Frustrating spins 1/2 on a three-bladed propeller of triangles

All 7 sites have spin s = 1/2. H = Σ J Sᵢ·Sⱼ over 9 bonds:
J = 4 on 6–7
J = 1 on 1–2, 1–3, 1–4, 1–5, 1–7
J = x on 1–6, 2–3, 4–5
As x rises from 0, bound the first point x* at which the ground state's total spin changes.

Bounds are rounded outwards (lower ones down, upper ones up), and the intercepts and slopes of the states' lines are rounded up. Percentages come from the printed bounds.

Write H = A + xB. For x ≤ 0, Lieb–Mattis applies to the sublattices {1,6} and {2,3,4,5,7}, of spins 2×1/2 = 1 and 5×1/2 = 5/2, so S = 3/2. Let E be the lowest energy with S = 3/2, and F that of the other 3 sectors. Certified diagonalization (<0.1 s) gives, at x = 0:
S | multiplets | energy ≥ | slope ⟨B⟩ ≤
1/2 | 14 | −4.039 | −0.426
3/2 | 14 | −4.536 | 0.567
5/2 | 6 | −2.106 | 0.672
7/2 | 1 | 2.249 | 0.751

Split B into solvable pieces:
  S₁·S₆ ≥ −(1/2)×(1/2 + 1) = −0.75
  S₂·S₃ ≥ −(1/2)×(1/2 + 1) = −0.75; likewise S₄·S₅
So B ≥ −0.75 − 2×0.75 = −2.25. By Weyl, F ≥ −4.039 − 2.25x while E's state at x = 0 gives E ≤ −4.535 + 0.567x, so x* ≥ 0.496/2.817 ≥ 0.176.

E and F are concave, so they lie above their chords and below their states' lines ⟨A⟩ + x⟨B⟩. The spin holds while one of E's lines is under F's chords, and has changed once one of F's lines is under E's chords. A coarse scan first finds the spin changed at x = 0.5, so start there.
x = 0.5: E ≥ −4.26 with line −4.527 + 0.537x, and F ≥ −4.261 (S = 1/2) with line −4.03 − 0.459x.
  −4.527 + 0.537x minus F's chord is −0.488 at 0 and 0.0025 at 0.5, so x* ≥ 0.5×0.488/0.4905 ≥ 0.49.
x = 0.2: E ≥ −4.424 with line −4.534 + 0.556x, and F ≥ −4.126 (S = 1/2) with line −4.037 − 0.439x. That moves neither bound at this precision.
x = 0.4: E ≥ −4.314 with line −4.53 + 0.543x, and F ≥ −4.215 (S = 1/2) with line −4.033 − 0.452x. That moves neither bound at this precision.
x = 0.45: E ≥ −4.287 with line −4.528 + 0.54x, and F ≥ −4.238 (S = 1/2) with line −4.032 − 0.456x. That moves neither bound at this precision.
x = 0.48: E ≥ −4.2701 with line −4.5279 + 0.5375x, and F ≥ −4.2512 (S = 1/2) with line −4.031 − 0.4585x.
  −4.5279 + 0.5375x minus F's chord is −0.0187 at 0.48 and 0.00185 at 0.5, so x* ≥ 0.48 + 0.02×0.0187/0.02055 ≥ 0.4981.
  −4.031 − 0.4585x minus E's chord is 0.01902 at 0.48 and −0.00025 at 0.5, so x* ≤ 0.48 + 0.02×0.01902/0.01927 ≤ 0.4998.
x = 0.499: E ≥ −4.2599 with line −4.5273 + 0.5362x, and F ≥ −4.2599 (S = 1/2) with line −4.0303 − 0.4598x.
  −4.5273 + 0.5362x minus F's chord is −0.018724 at 0.48 and 0.0001638 at 0.499, so x* ≥ 0.48 + 0.019×0.018724/0.0188878 ≥ 0.4988.
  −4.031 − 0.4585x minus E's chord is 0.0001085 at 0.499 and −0.00025 at 0.5, so x* ≤ 0.499 + 0.001×0.0001085/0.0003585 ≤ 0.4994.

So 0.4988 ≤ x* ≤ 0.4994. The width is 0.12% of the lower end, and Weyl's bound reached 35% of that end. To first order in x, S = 1/2 would cross at (−4.039 + 4.536)/(0.567 + 0.426) ≈ 0.501. Classical spins start to cant near 0.500. Further diagonalization finds a ground state with S = 1/2 at x = 0.501, 1, 1.5, 2, 3, 5 and 10.